A particle in a polyiamond of 20 triangles

·· ▼A ▲B ·· ▲C ▼D ··
·· ▲E ▼F ▲G ▼H ·· ··
▲I ▼J ▲K ▼L ▲M ▼N ▲O
▼P ·· ▼Q ▲R ▼S ▲T ··

These equilateral triangles of side 1 are joined along their common edges. Bound the lowest eigenvalue λ₁ of the continuum −∇² with hard walls. How fast do the bounds converge?

Bounds are rounded outwards (lower ones down, upper ones up), and the tabulated levels μ are rounded down. Gaps and errors come from the printed numbers.

The area is 5√3, so Faber–Krahn gives λ₁ ≥ 2.097. Along the three lattice directions, chord lengths ℓ are at most (4, 4, 4) in L; (4, 4, 3) in K; (4, 3, 3) in J. Each chord costs at least π²/ℓ², |∇ψ|² is 2/3 of the three squared derivatives' sum, and no triangle, listed or not, has a smaller Σ1/ℓ² than the first, so λ₁ ≥ (2π²/3)(1/16 + 1/16 + 1/16) ≥ 1.233.

Crouzeix–Raviart functions are linear on each triangle and match only at edge midpoints. Their lowest level μ obeys μu = 16u − 4s, where s sums u over the other edges of an edge's two triangles. By Collatz–Wielandt, the largest s/u for any positive u on the 21 inner edges bounds μ from below:

edge | u | s | s/u ≤
AB | 12 | 39 | 3.250
BF | 39 | 12 + 47 + 70 = 129 | 3.308
CD | 6 | 18 | 3.000
CH | 18 | 6 + 54 = 60 | 3.334
EF | 47 | 39 + 47 + 70 = 156 | 3.320
EJ | 47 | 47 + 39 + 71 = 157 | 3.341
FG | 70 | 39 + 47 + 54 + 92 = 232 | 3.315
GH | 54 | 18 + 70 + 92 = 180 | 3.334
GL | 92 | 70 + 54 + 93 + 89 = 306 | 3.327
IJ | 39 | 47 + 12 + 71 = 130 | 3.334
IP | 12 | 39 | 3.250
JK | 71 | 47 + 39 + 93 + 58 = 237 | 3.339
KL | 93 | 92 + 71 + 58 + 89 = 310 | 3.334
KQ | 58 | 71 + 93 + 29 = 193 | 3.328
LM | 89 | 92 + 93 + 50 + 62 = 297 | 3.338
MN | 50 | 89 + 62 + 15 = 166 | 3.320
MS | 62 | 89 + 50 + 37 + 30 = 206 | 3.323
NO | 15 | 50 | 3.334
QR | 29 | 58 + 37 = 95 | 3.276
RS | 37 | 62 + 29 + 30 = 121 | 3.271
ST | 30 | 62 + 37 = 99 | 3.300

So μ ≥ 16 − 4×157/47 = 124/47, from EJ. Liu's bound 1/λ₁ ≤ 1/μ + (0.1893h)² allows for what such functions miss on triangles of side h. With h = 1 it gives λ₁ ≥ 2.410. From above, take a continuous piecewise linear ψ with these values on the lattice with h = 1/2, where dots lie on the wall:

     ·   ·   ·       ·   ·   ·
       ·   1   ·   ·   0   ·
         ·   4   ·   1   ·
       ·   8  10   5   ·
     ·   9  15  13   ·   ·   ·
   ·   5  12  17  13   5   1   ·
 ·   1   ·  11  14   9   ·   ·   ·
   ·   ·   ·   7   7   4   ·
     ·       ·   ·   ·   ·   ·

With Σψ² = 1848 and Σψψ′ = 4246 over neighbouring pairs, λ₁ ≤ 32(5544 − 4246)/(5544 + 4246) ≤ 4.243. On finer meshes, the same two methods give:

h | edges | μ | lower | upper | gap/upper | time
1/2 | 102 | 3.2215 | 3.131 | 4.234 | 26% | 6 ms
1/4 | 444 | 3.454018 | 3.4275 | 3.8337 | 11% | 10 ms
1/8 | 1848 | 3.55135 | 3.5443 | 3.7027 | 4.3% | 30 ms
1/16 | 7536 | 3.592059 | 3.59025 | 3.65453 | 1.8% | 0.2 s (also bounding λ₂ to λ₅)

Given λ₂ ≥ 6.95 from the last mesh, Lehmann–Goerisch with 2305 quartic functions narrows this to 3.62194 ≤ λ₁ ≤ 3.62226.

Against λ₁ ≈ 3.62210, halving h divides the lower bound's error by 2.52, 2.50 and 2.44 in turn, and the upper bound's by 2.89, 2.63 and 2.49. The widest corners are 300°, where ψ grows as r^(3/5), so the factor should tend to 2^(6/5) = 2.30 rather than 4.